Ground state of 29 particles with the Riesz repulsion 1/r² in a 2D harmonic trap

29 identical classical particles move in 2 dimensions, each with the energy U = ρ²/2 at distance ρ from the centre. Each of the 406 pairs adds v = 1/r², with r the straight-line distance. Enclose the lowest energy E₀ over all configurations.

Bounds are rounded outwards (lower ones down, upper ones up). Gaps come from the printed bounds.

The tangent in r² at r = 2.76 gives v ≥ 0.26254 − 0.017234r² (rounded outwards). As Σ_pairs r² ≤ 29 Σρ², each particle is left with U − 0.499786ρ² ≥ 0, and E₀ ≥ 106.5. A regular 29-gon at ρ = 2.89 has the distances 0.625, 1.243, 1.846, 2.427, 2.98, 3.498, 3.975, 4.405, 4.784, 5.107, 5.369, 5.569, 5.704, 5.772. Unrounded, they give v = 2.56, 0.648, 0.294, 0.170, 0.113, 0.0817, 0.0633, 0.0515, 0.0437, 0.0383, 0.0347, 0.0322, 0.0307, 0.0300, with U = 4.1761, so E₀ ≤ 242.7.

The best of 600 numerical descents (one mirror line), with its particles grouped by ρ, and with distances and energies from the unrounded positions:
particles | ρ | azimuths φ (°) | nearest r | ΣU | Σv within
5 | 0.76 to 1.01 | 53 124 200 269 337 | 1.01 to 1.02 | 1.8561 | 6.7793
10 | 1.76 to 2.1 | 15 52 89 125 162 198 234 269 304 339 | 1.09 to 1.2 | 17.7227 | 11.5419
14 | 2.92 to 3.13 | 0 25 50 76 101 127 152 177 203 228 253 284 309 334 | 1.16 to 1.28 | 63.1313 | 12.6267
Pairs between rows add 17.8285 (1 with 2), 8.4657 (1 with 3), 25.4681 (2 with 3). The total, verified and rounded up, gives E₀ ≤ 165.421.

Let K(x, x′) = Σ_m K_m(ρ, ρ′) cos m(φ − φ′). If each K_m is a positive semidefinite form in a few functions of ρ, then Σ_ij K, with i = j included, is a sum of squares. Subtracting it and sharing the one-body terms among the pairs gives E₀ ≥ 406 min [v − 2K(x, x′) + W(x) + W(x′)] with W = [U − K(x, x)]/28. With functions adapted to the trial configuration above, a semidefinite program picks K at sampled positions, and the minimum is then bounded rigorously on small cells, and far out by the growth of U. Its dual, the relaxed optimum, is a pair distribution that no configuration need have. The table gives its (uncertified) particle count and mean ρ in zones cut midway between the rows above. Gaps are relative to 29a|v′(a)| = 43.1, with a = 1.16 the median nearest distance.
functions for m = 0, 1, … | relaxed optimum | lower bound | gap | seconds
4 2 2 1 1 | 5.89 at 0.81, 16.67 at 2.08, 6.44 at 2.95 | 141.2 | 56% | 4.4
5 3 3 2 2 2 1 1 | 7.66 at 1.01, 6.06 at 1.98, 15.28 at 2.75 | 154.8 | 25% | 5.3
7 5 4 4 3 3 3 2 2 1 1 1 | 4.13 at 0.79, 11.15 at 1.81, 13.72 at 2.93 | 162.86 | 5.9% | 7.6
9 7 7 6 6 5 5 4 4 3 3 2 2 2 1 1 1 1 | 5.82 at 0.92, 9.55 at 1.94, 13.63 at 3.01 | 164.947 | 1.1% | 15
11 9 9 8 8 8 7 7 6 6 5 5 4 4 4 3 3 3 2 2 2 1 1 1 | 5.02 at 0.86, 10.06 at 1.88, 13.92 at 3 | 165.091 | 0.77% | 66

A harmonic costs nothing on a thin ring where its own sum vanishes. On the trial's largest row, the unrounded angles give Σ_ij cos m(φ − φ′) = 0.04, 0.05, 0.04, 0.1, 0.05, 0.03, 0.05, 0.07, 0.21, 0.59, 0.38, 1.52, 4.3, 170.82 for m = 1 to 14. Of the best kernel's gap of 0.330 (with shares from unrounded values), 15% is the trial's Σ_ij K, led by m = 0 (6%). Passing from sampled positions to whole cells loses 57%, and the rest is pairs above the minimum.

The number n of particles with ρ < 2.5 is 15 in the trial and 15.08 in the best kernel's relaxed optimum. Once n is fixed, pairs with two, one or no particles there can have separate minima. For n = 15 a new kernel gives 105 × 0.406585 + 210 × 0.406788 + 91 × 0.40709 ≥ 165.162. One more kernel is made for n = 0 to 14 together and one for n = 16 to 29 together (157 s in all), and each n takes the best bound from any kernel, the earlier ones included:
n | E, at least
0 to 11 | 165.440
12 | 165.361
13 | 165.280
14 | 165.198
15 | 165.162
16 | 165.172
17 | 165.192
18 | 165.212
19 | 165.232
20 | 165.253
21 | 165.273
22 | 165.294
23 | 165.315
24 | 165.336
25 | 165.357
26 | 165.378
27 | 165.400
28 to 29 | 165.422
Bounds above 165.421 rule out all but n = 12 to 27 for a ground state. In all, 165.162 ≤ E₀ ≤ 165.421, a gap of 0.60% against the tangent's 137%.